Closed-walk bounds for the Γ-matrix Kitaev model on a four-coordinated trigonal net, K = (3, 3, 2)

Spins 3/2, each with five anticommuting Hermitian matrices Γ that square to 1, sit on an infinite four-coordinated trigonal net. Its 3D cell has twelve sites (A1 to A12), and A2(0,0,−1) is A2 shifted by (0,0,−1) cells. Each cell's 24 bonds form three symmetry classes:
class 1, K₁ = 3: A1–A2, A1–A2(0,0,−1), A3–A4, A3–A4(0,0,1), A5–A12, A5–A12(0,0,−1), A6–A7, A6–A7(0,0,1), A8–A11(0,−1,0), A8–A11(0,−1,−1), A9–A10, A9–A10(0,0,−1) (making chains)
class 2, K₂ = 3: A1–A8, A2–A3, A4–A7(1,0,0), A5–A6, A9–A12(1,1,−1), A10–A11 (making dimers)
class 3, K₃ = 2: A1–A5, A2–A12(1,1,0), A3–A9, A4–A10(1,0,−1), A6–A8(0,0,1), A7–A11 (making dimers)
A site uses a different Γ for each of its bonds in H = Σ K ΓᵢΓⱼ. Bound the ground-state energy per site, e, without assuming a flux sector.

Bounds are rounded outwards (lower ones down, upper ones up), and any percentage after “over” down. Gaps come from the printed bounds.

Kitaev's mapping turns H into free Majorana fermions with conserved bond signs uᵢⱼ = −uⱼᵢ = ±1. For the best signs, e = −⟨|ε|⟩/2, averaged over the eigenvalues ε of Mᵢⱼ = iKuᵢⱼ. Row sums show |ε| ≤ 11. The moments μₙ = ⟨εⁿ⟩ count closed walks, and odd loops cancel against their reverses. Let w₁, w₂, w₃, w₄ be the mean product of iu around these loops, from −1 (π flux) to 1:
w₁: A1–A2–A3–A4–A3(0,0,−1)–A2(0,0,−1), six hexagons a cell
w₂: A1–A5–A6–A7–A6(0,0,−1)–A8, twelve hexagons a cell
w₃: A1–A2–A1(0,0,1)–A5(0,0,1)–A12–A5, six hexagons a cell
w₄: A1–A2–A1(0,0,1)–A8(0,0,1)–A6–A7–A6(0,0,−1)–A8, twelve octagons a cell
With ΣK² = 31 at A1,
  μ₂ = 31
  μ₄ = 1663
  μ₆ = 105283 + 4374w₁ + 3888w₂ + 1944w₃
  μ₈ = 7245247 + 769824w₁ + 736128w₂ + 368064w₃ + 46656w₄
  μ₁₀ = 524715811 + 96140520w₁ + 97089840w₂ + 48544920w₃ + 10847520w₄ + 8594910v
where −1 ≤ v ≤ 1 averages the 204 further loops a cell that 10 steps can trace.

Cauchy–Schwarz gives e ≥ −√μ₂/2 ≥ −2.7839. An even polynomial that touches t = |ε| from above at 4 and 9 uses more:
  265680 + 26365t² − 230t⁴ + t⁶ − 158184t = (t − 4)²(t − 9)²(205 + 26t + t²) ≥ 0.
Averaging gives 158184⟨|ε|⟩ ≤ 805788 + 4374w₁ + 3888w₂ + 1944w₃, which is at most 815994, at w₁ = 1, w₂ = 1 and w₃ = 1. So e ≥ −45333/17576 > −2.5793.

For a trial sector, take u = 1 along each bond as listed, but −1 on A1–A2, A3–A4(0,0,1), A5–A12, A6–A7(0,0,1), A8–A11(0,−1,0), A9–A10(0,0,−1) and A7–A11, repeated in every cell. Then w₁ = 1, w₂ = 1, w₃ = 1 and w₄ = 1, and this sector has μ₄ = 1663 and μ₆ = 115489. Hölder's inequality gives e ≤ −√(μ₂³/μ₄)/2 ≤ −2.1162, and polynomials under |ε| of degree 8, 12 and 32 give −2.3846, −2.4623 and −2.5192. An uncertified band sum is −2.5246.

Any even polynomial above |ε| on [0, 11] bounds e from below once every loop is given its worst flux. A linear program picks one of each degree, and Sturm's theorem checks it. The last two columns describe the uncertified optimum, and like the gap they use the loop relations.
degree | loop types | e ≥ | with loop relations | relative gap to −2.5192 | touches at t | w₁, w₂, w₃, w₄
2 | 0 | −2.7839 | −2.7839 | 11% | 5.6 | –
4 | 0 | −2.6549 | −2.6549 | 5.4% | 4.8, 11.0 | –
6 | 3 | −2.5784 | −2.5784 | 2.3% | 3.9, 8.7 | 1, 1, 1
8 | 4 | −2.5636 | −2.5599 | 1.6% | 3.6, 7.9, 11.0 | 1, 1, 1, 1
10 | 23 | −2.5513 | −2.5438 | 0.98% | 3.1, 6.7, 9.7 | 1, 1, 1, 1
12 | 74 | −2.5513 | −2.5387 | 0.77% | 2.9, 6.2, 9.2, 11.0 | 1, 1, 1, 1
14 | 449 | −2.5513 | −2.5334 | 0.56% | 2.6, 5.4, 8.2, 10.0 | 1, 1, 1, 1
Loops of types 1 and 3 merge into one of type 4, whose sign is their product. That relation requires w₁ + w₃ − w₄ ≤ 1. Without the relations, the optimum at degree 8 has w₁ = 1, w₃ = 1 and w₄ = −1, which makes the left side 3.

The best lower bound is the table's entry for degree 14 with loop relations, from a separate polynomial that isn't printed. So −2.5334 ≤ e ≤ −2.5192. At degree 14 with the loop relations, w₁ ≤ 0.61 would force e ≥ −2.5190, so over 80% of those hexagons have zero flux; and w₂ ≤ 0.44 would force e ≥ −2.5190, so over 72% of those hexagons have zero flux; and w₃ ≤ 0.18 would force e ≥ −2.5190, so over 59% of those hexagons have zero flux. Only w₁, w₂ and w₃ were tested in this way.